A lower bound from an effective Hamiltonian: 8 electrons in 6 orbitals of the molecule C=NNN

The molecule CH₅N₃ (SMILES C=NNN, with its heavy atoms numbered from the left). Bond lengths in Å: C–N2 1.26; C–H6 1.09. We keep 8 electrons in 6 delocalized RHF/6-31G* orbitals, named by their main parts, and freeze the other 24. Filled in the mean field: 1 = σ(C–H6) − sp(N2), 2 = sp(N3) − π(C–N2), 3 = sp(N2), 4 = sp(N3) + π(C–N2). Empty: 5 = π*(C–N2), 6 = σ*(C–H6).
H = Σ h_pq E_pq + ½ Σ (pq|rs) (E_pq E_rs − δ_qr E_ps), where E_pq = a†_p↑ a_q↑ + a†_p↓ a_q↓. It is defined by these rounded integrals, in millihartree, with h_pq = h_qp and (pq|rs) = (qp|rs) = (rs|pq). Any others are small, and are set to zero.
h11 = −3161, h22 = −3084, h33 = −3262, h44 = −2838, h55 = −2882, h66 = −2181, h12 = 25, h13 = 163, h14 = −10, h15 = 10, h16 = −237, h23 = −17, h24 = 202, h25 = −244, h26 = −25, h34 = −7, h35 = 29, h36 = −147, h45 = 123, h46 = 8, h56 = −2
(11|11) = 612, (11|22) = 282, (11|33) = 352, (11|44) = 340, (11|55) = 406, (11|66) = 600, (22|22) = 486, (22|33) = 399, (22|44) = 418, (22|55) = 405, (22|66) = 262, (33|33) = 643, (33|44) = 360, (33|55) = 474, (33|66) = 315, (44|44) = 412, (44|55) = 414, (44|66) = 330, (55|55) = 522, (55|66) = 392, (66|66) = 642
(12|12) = 8, (13|13) = 98, (14|14) = 16, (15|15) = 28, (16|16) = 136, (23|23) = 21, (24|24) = 141, (25|25) = 79, (26|26) = 4, (34|34) = 14, (35|35) = 39, (36|36) = 32, (45|45) = 108, (46|46) = 10, (56|56) = 17
(11|12) = 21, (11|13) = 103, (11|14) = −2, (11|16) = 27, (11|23) = 8, (11|24) = −78, (11|25) = −14, (11|26) = −3, (11|34) = 10, (11|35) = 6, (11|36) = −15, (11|45) = 82, (22|12) = −14, (22|13) = −55, (22|15) = −5, (22|16) = 27, (22|23) = −6, (22|24) = 63, (22|25) = 25, (22|26) = 6, (22|34) = −14, (22|36) = 30, (22|45) = −87, (22|46) = −2, (33|12) = −15, (33|13) = −123, (33|14) = 6, (33|15) = 2, (33|16) = 12, (33|23) = 20, (33|24) = −70, (33|25) = 109, (33|26) = 8, (33|35) = −25, (33|36) = 60, (33|45) = −75, (33|46) = −3, (44|12) = −5, (44|13) = −19, (44|15) = −2, (44|16) = 54, (44|23) = −7, (44|24) = 12, (44|25) = −4, (44|26) = 5, (44|34) = −2, (44|35) = 4, (44|36) = 25, (44|45) = −15, (55|12) = −6, (55|13) = −41, (55|14) = 3, (55|15) = −2, (55|16) = 73, (55|23) = 4, (55|24) = −87, (55|25) = 60, (55|26) = 8, (55|34) = 8, (55|35) = −8, (55|36) = 44, (55|45) = −4, (55|46) = −2, (66|12) = 23, (66|13) = 116, (66|14) = −3, (66|16) = 7, (66|23) = 6, (66|24) = −79, (66|25) = −26, (66|26) = −6, (66|34) = 11, (66|35) = 8, (66|36) = −31, (66|45) = 98
(12|13) = 15, (12|14) = −9, (12|15) = −5, (12|16) = −2, (12|23) = −6, (12|24) = −2, (12|25) = −9, (12|34) = 4, (12|35) = −9, (12|36) = −6, (12|45) = 12, (12|46) = −4, (12|56) = −7, (13|14) = −2, (13|15) = 2, (13|16) = −11, (13|23) = −6, (13|24) = 4, (13|25) = −50, (13|26) = −6, (13|34) = 4, (13|35) = 11, (13|36) = −36, (13|45) = 61, (13|46) = 3, (14|15) = 15, (14|23) = 3, (14|24) = −4, (14|25) = 5, (14|26) = −4, (14|35) = 9, (14|36) = 3, (14|45) = −2, (14|46) = 10, (14|56) = 14, (15|23) = −11, (15|24) = 2, (15|26) = −7, (15|34) = 12, (15|35) = −9, (15|45) = 2, (15|46) = 14, (15|56) = 16, (16|23) = −4, (16|24) = −27, (16|25) = −14, (16|26) = 9, (16|34) = 6, (16|35) = 3, (16|36) = 49, (16|45) = 39, (16|46) = −2, (23|24) = −14, (23|25) = 10, (23|26) = 2, (23|34) = −12, (23|35) = 22, (23|36) = 2, (23|46) = −2, (24|25) = −51, (24|26) = −2, (24|34) = −15, (24|35) = 4, (24|36) = −10, (24|45) = −53, (25|26) = 2, (25|35) = −9, (25|36) = 15, (25|45) = −51, (25|56) = 2, (26|34) = −2, (26|36) = 5, (26|45) = −2, (26|46) = −5, (26|56) = −5, (34|35) = −17, (34|45) = 12, (34|46) = 3, (35|36) = −2, (35|45) = 9, (35|56) = 6, (36|45) = −9, (36|56) = 2, (46|56) = 12

The aim is a lower bound on the lowest singlet level from a small matrix. The search is for the few configurations that have to be treated exactly. The exact low levels and their states were computed first, by diagonalization. No proof relies on them, but they were used to pose the problem, and help to choose where to start, which bounds to try or keep and when to stop. A ket such as |22u2d0⟩ is the normalized, spin-adapted configuration with those occupations n1, n2, …, where u and d are single electrons that raise and lower the running spin by ½ (Condon–Shortley phases, creators in orbital order). Numbers are shown rounded, so 0.00 need not be exactly zero, and bounds are rounded outwards. Any number whose inputs aren't all shown comes from unrounded values, and a list of the lowest or largest may stop within a tie.

Setting up
E₁ ≤ E₂ ≤ … are the levels of H on the 105 singlet configurations of 8 electrons.
Measure energies from ⟨222200|H|222200⟩ = −14529. The mean field of |222200⟩, F_pq = h_pq + Σ_r n_r [(pq|rr) − ½(pr|rq)], has F11 = −723, F22 = −570, F33 = −530, F44 = −361, F55 = 262 and F66 = 651, with the rest at most 2 in size.
The lowest diagonal energies:
  |222200⟩ at 0
  ⟨22u2d0|H|22u2d0⟩ = F55 − F33 − (33|55) + 2(35|35) = 262 + 530 − 474 + 2·39 = 396 (sp(N2) → π*)
  ⟨222ud0|H|222ud0⟩ = F55 − F44 − (44|55) + 2(45|45) = 262 + 361 − 414 + 2·108 = 425
  |2u22d0⟩ at 585, |u222d0⟩ at 635

Round 1
Gershgorin's theorem, with positive weights w, comes from a square (w_g c_f ± w_f c_g)² in the amplitudes of each two coupled configurations. Outside a chosen model space, it puts H above the diagonal matrix G_f = H_ff − R_f/w_f, with R_f = Σ |H_fg| w_g over the others outside. If the model space has m configurations, then by min-max level m + 1 is at least the lowest row G_f.
Take |222200⟩ as the model space. To reach a target t, start at w = 1 and keep raising each weight to the first whole number above R_f/(H_ff − t).
Take the target t = 0.2 H_ff − 190, the best for the fold below of ten that were tried, each raised by bisection as far as limited weights allow. 34 rows fall short, the worst needing 947/507 = 1.9 for |22u2d0⟩, 1027/530 = 1.9 for |222ud0⟩ and 1679/934 = 1.8 for |22u20d⟩. The weights settle at 40 for |222ud0⟩; 39 for |22u20d⟩; 35 for |2u22d0⟩; 34 for |2u2d20⟩; 32 for |222020⟩; 30 for |22uudd⟩; 28 for |22udud⟩; 4 to 27 for 97 more. For example:
  |222ud0⟩: 425 − (116·34 to |2u2d20⟩ + 72·24 to |202220⟩ + 15161 to 51 others)/40 = −96
Let i and j run over a model space, and on the span of the other configurations let H be at least a diagonal matrix with entries b_f > e. Completing the square in their amplitudes folds them into the effective Hamiltonian M_ij = H_ij − Σ_f H_if H_fj/(b_f − e) (Löwdin's partitioning). As H − e has no more negative eigenvalues than M − e, and M falls as e rises, level k is at least the lesser of e and M's k-th eigenvalue.
Fold into |222200⟩, with b_f = 0.2 H_ff − 190 and e = −211. This e is a round value near the best one, which was found numerically. The largest terms:
  |222020⟩: coupling 108; H_ff = 740, b_f − e = 169
  |2u2d20⟩: coupling 72; H_ff = 1085, b_f − e = 238
  |202220⟩: coupling 79; H_ff = 1210, b_f − e = 263
  |022202⟩: coupling 136; H_ff = 1874, b_f − e = 396
Then:
  M11 = 0 − 108²/169 − 136²/396 − 79²/263 − … = −211.8
So E₁ ≥ −211.8.
A configuration with the coupling v to M's eigenvector costs the bound v²/(b_f − e), against a second-order estimate of v²/(H_ff − e). Moving it into the model space should save about the difference, but moving in a low configuration may instead raise every b_f.
Candidates:
  |222ud0⟩: H_ff = 425, v = 1.4, cost 0.019, estimate 0.003
  |222020⟩: H_ff = 740, v = 108, cost 69, estimate 12
  |22u2d0⟩: H_ff = 396, v = 0, cost 0, estimate 0
  |202220⟩: H_ff = 1210, v = 79, cost 24, estimate 4.4
  |022202⟩: H_ff = 1874, v = 136, cost 47, estimate 8.9
Moving in each pair, with a new scan of the targets for each:
  |222ud0⟩ and |222020⟩, with t = 0.2 H_ff − 140: E₁ ≥ −164
  |222ud0⟩ and |22u2d0⟩, with t = 0.2 H_ff − 150: E₁ ≥ −194
  |222ud0⟩ and |202220⟩, with t = 0.2 H_ff − 150: E₁ ≥ −184
  |222ud0⟩ and |022202⟩, with t = −20: E₁ ≥ −165
  |222020⟩ and |22u2d0⟩, with t = 0.2 H_ff − 160: E₁ ≥ −170
  |222020⟩ and |202220⟩, with t = 0.2 H_ff − 150: E₁ ≥ −180
  |222020⟩ and |022202⟩, with t = 0.2 H_ff − 160: E₁ ≥ −147
  |22u2d0⟩ and |202220⟩, with t = 0.2 H_ff − 160: E₁ ≥ −188
  |22u2d0⟩ and |022202⟩, with t = 0.2 H_ff − 180: E₁ ≥ −187
  |202220⟩ and |022202⟩, with t = 0.2 H_ff − 170: E₁ ≥ −171

Round 2
Take |222200⟩, |222020⟩ and |022202⟩ as the model space.
Take the target t = 0.2 H_ff − 160. 34 rows fall short, the worst needing 930/477 = 1.95 for |22u2d0⟩, 1010/500 = 2.0 for |222ud0⟩ and 1663/904 = 1.8 for |22u20d⟩. The weights settle at 39 for |22u20d⟩; 37 for |222ud0⟩; 30 for |22uudd⟩; 29 for |2u22d0⟩; 27 for |22udud⟩; 26 for |22u2d0⟩ and |2u2d20⟩; 4 to 25 for 95 more. For example:
  |22u20d⟩: 930 − (177.6·30 to |22uudd⟩ + 143.5·27 to |22udud⟩ + 25596 to 49 others)/39 = 38
Fold into |222200⟩, |222020⟩ and |022202⟩, with b_f = 0.2 H_ff − 160 and e = −147. The largest terms:
  |2u22d0⟩: couplings −1.4, 75, 0; H_ff = 585, b_f − e = 104
  |2u2d20⟩: couplings 72, −188, 0; H_ff = 1085, b_f − e = 204
  |202220⟩: couplings 79, 141, 0; H_ff = 1210, b_f − e = 229
  |u2d202⟩: couplings −69, 0, 115; H_ff = 1985, b_f − e = 384
  |022022⟩: couplings 0, 136, 108; H_ff = 2608, b_f − e = 509
Then:
  M11 = 0 − 79²/229 − 72²/204 − 53²/218 − … = −110.1
  M22 = 740 − 188²/204 − 141²/229 − 75²/104 − … = 320.4
  M33 = 1874 − 115²/384 − 113²/460 − 108²/509 − … = 1688.3
  M23 = 0 − 136·108/509 − 68·68/261 − 16·17/294 + … = −48.6
  M12 = 108 + 72·188/204 − 79·141/229 − 43·68/261 + … = 105.7
M's lower triangle:
  |222200⟩: −110.1
  |222020⟩: 105.7, 320.45
  |022202⟩: 133.8, −48.6, 1688.3
Its eigenvalues are −145.5, 344.8 and 1699.4. So E₁ ≥ −147.
The eigenvector for E₁ is (0.97, −0.23, −0.08). Candidates:
  |222ud0⟩: H_ff = 425, v = −2.5, cost 0.087, estimate 0.011
  |22u2d0⟩: H_ff = 396, v = 3.9, cost 0.23, estimate 0.028
  |2u2d20⟩: H_ff = 1085, v = 113, cost 63, estimate 10
  |u22dud⟩: H_ff = 1153, v = −48, cost 11, estimate 1.8
  |u2d202⟩: H_ff = 1985, v = −76, cost 15, estimate 2.7
Moving in each pair, with a new scan of the targets for each:
  |222ud0⟩ and |22u2d0⟩, with t = 0.2 H_ff − 120: E₁ ≥ −135
  |222ud0⟩ and |2u2d20⟩, with t = 0.2 H_ff − 110: E₁ ≥ −120
  |222ud0⟩ and |u22dud⟩, with t = 0.2 H_ff − 110: E₁ ≥ −127
  |222ud0⟩ and |u2d202⟩, with t = 10: E₁ ≥ −123
  |22u2d0⟩ and |2u2d20⟩, with t = 0.2 H_ff − 120: E₁ ≥ −127
  |22u2d0⟩ and |u22dud⟩, with t = 0.2 H_ff − 130: E₁ ≥ −131
  |22u2d0⟩ and |u2d202⟩, with t = 0.2 H_ff − 120: E₁ ≥ −129
  |2u2d20⟩ and |u22dud⟩, with t = 0: E₁ ≥ −103
  |2u2d20⟩ and |u2d202⟩, with t = 0: E₁ ≥ −105
  |u22dud⟩ and |u2d202⟩, with t = 0.2 H_ff − 120: E₁ ≥ −123

Round 3
Take |222200⟩, |222020⟩, |022202⟩, |2u2d20⟩ and |u22dud⟩ as the model space.
Take the target t = 0. 16 rows fall short, the worst needing 924/396 = 2.3 for |22u2d0⟩, 875/425 = 2.1 for |222ud0⟩ and 1612/930 = 1.7 for |22u20d⟩. The weights settle at 8 for |22u2d0⟩, |222ud0⟩ and |22u20d⟩; 6 for |2u22d0⟩, |22udud⟩ and |22uudd⟩; 2 to 5 for 90 more; 1 elsewhere. For example:
  |222ud0⟩: 425 − (136·3 to |022ud2⟩ + 69·4 to |u2dud2⟩ + 2596 to 48 others)/8 = 15
Fold into |222200⟩, |222020⟩, |022202⟩, |2u2d20⟩ and |u22dud⟩, with b_f = G_f and e = −103. The largest terms:
  |222ud0⟩: couplings 1.4, 17, 0, −116, −19; H_ff = 425, b_f − e = 118
  |2u22d0⟩: couplings −1.4, 75, 0, −135, −22; H_ff = 585, b_f − e = 182
  |202220⟩: couplings 79, 141, 0, −260, 0; H_ff = 1210, b_f − e = 345
  |u22udd⟩: couplings 43, 68, 68, 17, −178; H_ff = 1369, b_f − e = 423
  |u2d202⟩: couplings −69, 0, 115, 0, −6.4; H_ff = 1985, b_f − e = 261
  |uu2d2d⟩: couplings 0, −40, 0, 62, 48; H_ff = 2011.5, b_f − e = 149
Then:
  M11 = 0 − 69²/261 − 79²/345 − 39²/342 − … = −59.5
  M22 = 740 − 141²/345 − 75²/182 − 136²/1223 − … = 573.1
  M33 = 1874 − 115²/261 − 113²/414 − 87²/337 − … = 1695.5
  M44 = 1085 − 260²/345 − 116²/118 − 135²/182 − … = 547.1
  M24 = −188.1 + 141·260/345 + 75·135/182 + 40·62/149 + … = 26.7
M's lower triangle:
  |222200⟩: −59.54
  |222020⟩: 64.1, 573.1
  |022202⟩: 151.4, −24.0, 1695.5
  |2u2d20⟩: 121.0, 26.68, −16.9, 547.1
  |u22dud⟩: −40.0, 48.1, 15.4, −68.0, 956.6
Its eigenvalues are −102.0, 518.9, 612.0, 974.8 and 1709.0. So E₁ ≥ −103.

A trial state for E₁
Let ψ be the normalized lowest state in a trial space of selected configurations, with the mean μ (an upper bound), the residual r = (H − μ)ψ and the variance σ² = |r|². Select |222200⟩, |222020⟩, |022202⟩, |2u2d20⟩ and |u22dud⟩. Then μ = −35.8 and σ² = 18700. Here ψ = 0.98|222200⟩ − 0.16|222020⟩ − 0.09|2u2d20⟩ − 0.07|022202⟩ + 0.04|u22dud⟩.

Result
So E₁ lies in [−103, −35.8], a window of 67.2. Diagonalization gives E₁ = −48.9 and E₂ = 315 (computed).

A second case: 6 electrons in 5 orbitals of the molecule C=NNN with its N2–N3 bond stretched to 2.25 Å

The molecule CH₅N₃ (SMILES C=NNN, with its heavy atoms numbered from the left), with its N2–N3 bond stretched from 1.33 to 2.25 Å. Bond lengths in Å: C–N2 1.27. We keep 6 electrons in 5 localized RHF/6-31G orbitals, and freeze the other 26. Filled in the mean field: 1 = sp(N2), 2 = σ(N2–N3), 3 = π(C–N2). Empty: 4 = π*(C–N2), 5 = σ*(N2–N3).
Now H has these integrals:
h11 = −3119, h22 = −2326, h33 = −2507, h44 = −2226, h55 = −2206, h12 = −90, h13 = −1, h15 = −51, h23 = −8, h24 = −3, h25 = −536, h34 = 511, h45 = −13
(11|11) = 780, (11|22) = 416, (11|33) = 473, (11|44) = 492, (11|55) = 460, (22|22) = 468, (22|33) = 333, (22|44) = 335, (22|55) = 474, (33|33) = 493, (33|44) = 505, (33|55) = 360, (44|44) = 539, (44|55) = 368, (55|55) = 511
(12|12) = 38, (13|13) = 46, (14|14) = 57, (15|15) = 49, (23|23) = 9, (24|24) = 8, (25|25) = 184, (34|34) = 162, (35|35) = 10, (45|45) = 12
(11|12) = −8, (11|23) = 3, (11|25) = 177, (11|34) = −182, (11|45) = 4, (22|12) = 27, (22|15) = 28, (22|24) = 2, (22|25) = −12, (22|34) = −83, (33|12) = −2, (33|25) = 123, (33|34) = −39, (33|45) = 2, (44|15) = 3, (44|25) = 129, (44|34) = −26, (44|45) = 3, (55|12) = 20, (55|15) = 25, (55|24) = 3, (55|25) = 7, (55|34) = −99, (55|45) = 2
(12|15) = 42, (12|25) = −2, (12|34) = −5, (13|14) = −49, (13|23) = 3, (13|24) = −4, (13|35) = 4, (13|45) = −5, (14|23) = −4, (14|24) = 6, (14|35) = −5, (14|45) = 7, (15|34) = −9, (23|24) = −8, (23|34) = −2, (23|35) = 9, (23|45) = −9, (24|34) = −2, (24|35) = −9, (24|45) = 9, (25|34) = −55, (25|45) = 3, (34|45) = −2, (35|45) = −10

The aim is a lower bound on the lowest singlet level from a small matrix. The search is for the few configurations that have to be treated exactly. Again the exact levels and states were used to pose the problem, and help to choose where to start, which bounds to try or keep and when to stop.

Setting up
E₁ ≤ E₂ ≤ … are the levels of H on the 50 singlet configurations of 6 electrons.
Measure energies from ⟨22200|H|22200⟩ = 2h11 + 2h22 + 2h33 + (11|11) + (22|22) + (33|33) + 4(11|22) + 4(11|33) + 4(22|33) − 2(12|12) − 2(13|13) − 2(23|23) = −2·3119 − 2·2326 − 2·2507 + 780 + 468 + 493 + 4·416 + 4·473 + 4·333 − 2·38 − 2·46 − 2·9 = −9461. The mean field of |22200⟩ has F11 = −645, F22 = −407, F33 = −457, F44 = 211, F55 = 139 and F12 = −78, with the rest at most 3 in size.
The lowest diagonal energies:
  |22200⟩ at 0
  ⟨22u0d|H|22u0d⟩ = F55 − F33 − (33|55) + 2(35|35) = 139 + 457 − 360 + 2·10 = 256 (π → σ*)
  ⟨2u2d0|H|2u2d0⟩ = F44 − F22 − (22|44) + 2(24|24) = 211 + 407 − 335 + 2·8 = 299 (σ → π*)
  ⟨u220d|H|u220d⟩ = F55 − F11 − (11|55) + 2(15|15) = 139 + 645 − 460 + 2·49 = 422 (sp(N2) → σ*)
  |2u20d⟩ at 440

Round 1
Take |22200⟩ as the model space.
Take the target t = 0.2 H_ff − 80, the best for the fold below of ten that were tried, each raised by bisection as far as limited weights allow. 14 rows fall short, the worst needing 554/319 = 1.7 for |2u2d0⟩, 784/418 = 1.9 for |u220d⟩ and 676/432 = 1.6 for |2u20d⟩. The weights settle at 35 for |u220d⟩; 26 for |2udud⟩ and |ud202⟩; 23 for |2u20d⟩; 22 for |2uudd⟩; 20 for |u2dud⟩ and |u2udd⟩; 2 to 19 for 42 more. For example:
  |u220d⟩: 422 − (211·26 to |ud202⟩ + 162·15 to |u202d⟩ + 6589 to 23 others)/35 = 8
Fold into |22200⟩, with b_f = 0.2 H_ff − 80 and e = −254. This e is a round value near the best one, which was found numerically. The largest terms:
  |22020⟩: coupling 162; H_ff = 672, b_f − e = 308
  |2uudd⟩: coupling −80; H_ff = 766, b_f − e = 327
  |2udud⟩: coupling 64; H_ff = 444, b_f − e = 263
  |20202⟩: coupling 184; H_ff = 543, b_f − e = 283
Then:
  M11 = 0 − 184²/283 − 162²/308 − 80²/327 − … = −255.45
So E₁ ≥ −255.5.
Candidates:
  |22020⟩: H_ff = 672, v = 162, cost 85, estimate 28
  |2u2d0⟩: H_ff = 299, v = 1.4, cost 0.009, estimate 0.004
  |20202⟩: H_ff = 543, v = 184, cost 120, estimate 42
  |u220d⟩: H_ff = 422, v = 4.24, cost 0.070, estimate 0.027
Moving in each one, with a new scan of the targets for each:
  |22020⟩, with t = −110: E₁ ≥ −207
  |2u2d0⟩, with t = 0.2 H_ff − 80: E₁ ≥ −255
  |20202⟩, with t = 0.2 H_ff − 60: E₁ ≥ −192
  |u220d⟩, with t = 0.3 H_ff − 110: E₁ ≥ −241

Round 2
Take |22200⟩ and |20202⟩ as the model space.
Take the target t = 0.2 H_ff − 60. 15 rows fall short, the worst needing 442/265 = 1.7 for |22u0d⟩, 550/299 = 1.8 for |2u2d0⟩ and 781/398 = 2.0 for |u220d⟩. The weights settle at 39 for |u220d⟩; 35 for |2u2d0⟩; 30 for |u22d0⟩; 26 for |ud202⟩; 24 for |2u20d⟩, |2udud⟩ and |ud2ud⟩; 3 to 23 for 41 more. For example:
  |u220d⟩: 422 − (211·26 to |ud202⟩ + 162·16 to |u202d⟩ + 7084 to 22 others)/39 = 33
Fold into |22200⟩ and |20202⟩, with b_f = 0.2 H_ff − 60 and e = −192. The largest terms:
  |22020⟩: couplings 162, 0; H_ff = 672, b_f − e = 266
  |2uudd⟩: couplings −80, −95; H_ff = 766, b_f − e = 285
  |2udud⟩: couplings 64, 37; H_ff = 444, b_f − e = 221
  |20022⟩: couplings 0, 162; H_ff = 1233, b_f − e = 379
  |ud202⟩: couplings 0, −92; H_ff = 660, b_f − e = 264
Then:
  M11 = 0 − 162²/266 − 80²/285 − 64²/221 − … = −156.7
  M22 = 543 − 162²/379 − 92²/264 − 95²/285 − … = 381.9
  M12 = 184 − 80·95/285 − 64·37/221 − 49·38/355 + … = 140.5
M's lower triangle:
  |22200⟩: −156.74
  |20202⟩: 140.54, 381.9
Its eigenvalues are −191.2 and 416.4. So E₁ ≥ −192.
The eigenvector for E₁ is (0.97, −0.24). Candidates:
  |22020⟩: H_ff = 672, v = 157, cost 93, estimate 29
  |2u2d0⟩: H_ff = 299, v = 0.36, cost 0.001, estimate 0.000
  |2uudd⟩: H_ff = 766, v = −54.7, cost 10, estimate 3.1
  |2udud⟩: H_ff = 444, v = 53.3, cost 13, estimate 4.5
  |u22d0⟩: H_ff = 478, v = 0, cost 0, estimate 0
Moving in each pair, with a new scan of the targets for each:
  |22020⟩ and |2u2d0⟩, with t = 0.3 H_ff − 110: E₁ ≥ −134.6
  |22020⟩ and |2uudd⟩, with t = 0: E₁ ≥ −118.4
  |22020⟩ and |2udud⟩, with t = −90: E₁ ≥ −118.9
  |22020⟩ and |u22d0⟩, with t = 0.4 H_ff − 180: E₁ ≥ −133.8
  |2u2d0⟩ and |2uudd⟩, with t = −70: E₁ ≥ −168.2
  |2u2d0⟩ and |2udud⟩, with t = 40: E₁ ≥ −141.3
  |2u2d0⟩ and |u22d0⟩, with t = 0.2 H_ff − 50: E₁ ≥ −188.2
  |2uudd⟩ and |2udud⟩, with t = −90: E₁ ≥ −141.1
  |2uudd⟩ and |u22d0⟩, with t = 40: E₁ ≥ −143.6
  |2udud⟩ and |u22d0⟩, with t = 50: E₁ ≥ −146.9

Round 3
Take |22200⟩, |20202⟩, |22020⟩ and |2uudd⟩ as the model space.
Take the target t = 0. Nine rows fall short, the worst needing 438/256 = 1.7 for |22u0d⟩, 545/299 = 1.8 for |2u2d0⟩ and 780/422 = 1.8 for |u220d⟩. The weights settle at 8 for |2u2d0⟩; 6 for |u220d⟩ and |u22d0⟩; 5 for |22u0d⟩, |202ud⟩ and |ud2ud⟩; 2 to 4 for 28 more; 1 elsewhere. For example:
  |2u2d0⟩: 299 − (151·5 to |202ud⟩ + 90·6 to |u22d0⟩ + 846 to 17 others)/8 = 31
Fold into |22200⟩, |20202⟩, |22020⟩ and |2uudd⟩, with b_f = G_f and e = −118.4. The largest terms:
  |2udud⟩: couplings 64, 37, 37, −284; H_ff = 444, b_f − e = 247
  |20ud2⟩: couplings 0, −44, 0, 32; H_ff = 1039, b_f − e = 287
  |20022⟩: couplings 0, 162, 184, −80; H_ff = 1233, b_f − e = 736
  |u2udd⟩: couplings −6.9, 0, −16, 62; H_ff = 835, b_f − e = 186
  |ud202⟩: couplings 0, −92, 0, 11; H_ff = 660, b_f − e = 180
  |02220⟩: couplings 57, 0, 46, 0; H_ff = 1177, b_f − e = 457
Then:
  M11 = 0 − 64²/247 − 57²/457 − 49²/636 − … = −30.4
  M22 = 543 − 92²/180 − 162²/736 − 44²/287 − … = 437.2
  M33 = 672 − 184²/736 − 37²/247 − 46²/457 − … = 607.7
  M44 = 766 − 284²/247 − 62²/186 − 51²/264 − … = 386.1
  M14 = −79.7 + 64·284/247 + 6.9·62/186 − 14·5.2/129 + … = −5.1
M's lower triangle:
  |22200⟩: −30.39
  |20202⟩: 170.61, 437.17
  |22020⟩: 145.56, −46.74, 607.68
  |2uudd⟩: −5.1, −22.4, −29.27, 386.1
Its eigenvalues are −118.4, 378.6, 497.2 and 643.0. So E₁ ≥ −118.4.

A trial state for E₁
Select |22200⟩, |20202⟩, |22020⟩ and |2uudd⟩. Then μ = −89.2 and σ² = 12700. Here ψ = 0.94|22200⟩ − 0.27|20202⟩ − 0.20|22020⟩ + 0.04|2uudd⟩.
The largest |r| are 82 on |20022⟩, 45 on |02220⟩ and 36 on |02202⟩. Add all above 30, which takes the trial space from four to eight configurations. Then μ = −99.87 and σ² = 1770.

Result
So E₁ lies in [−118.4, −99.8], a window of 18.6. Diagonalization gives E₁ = −101.90 and E₂ = 153 (computed).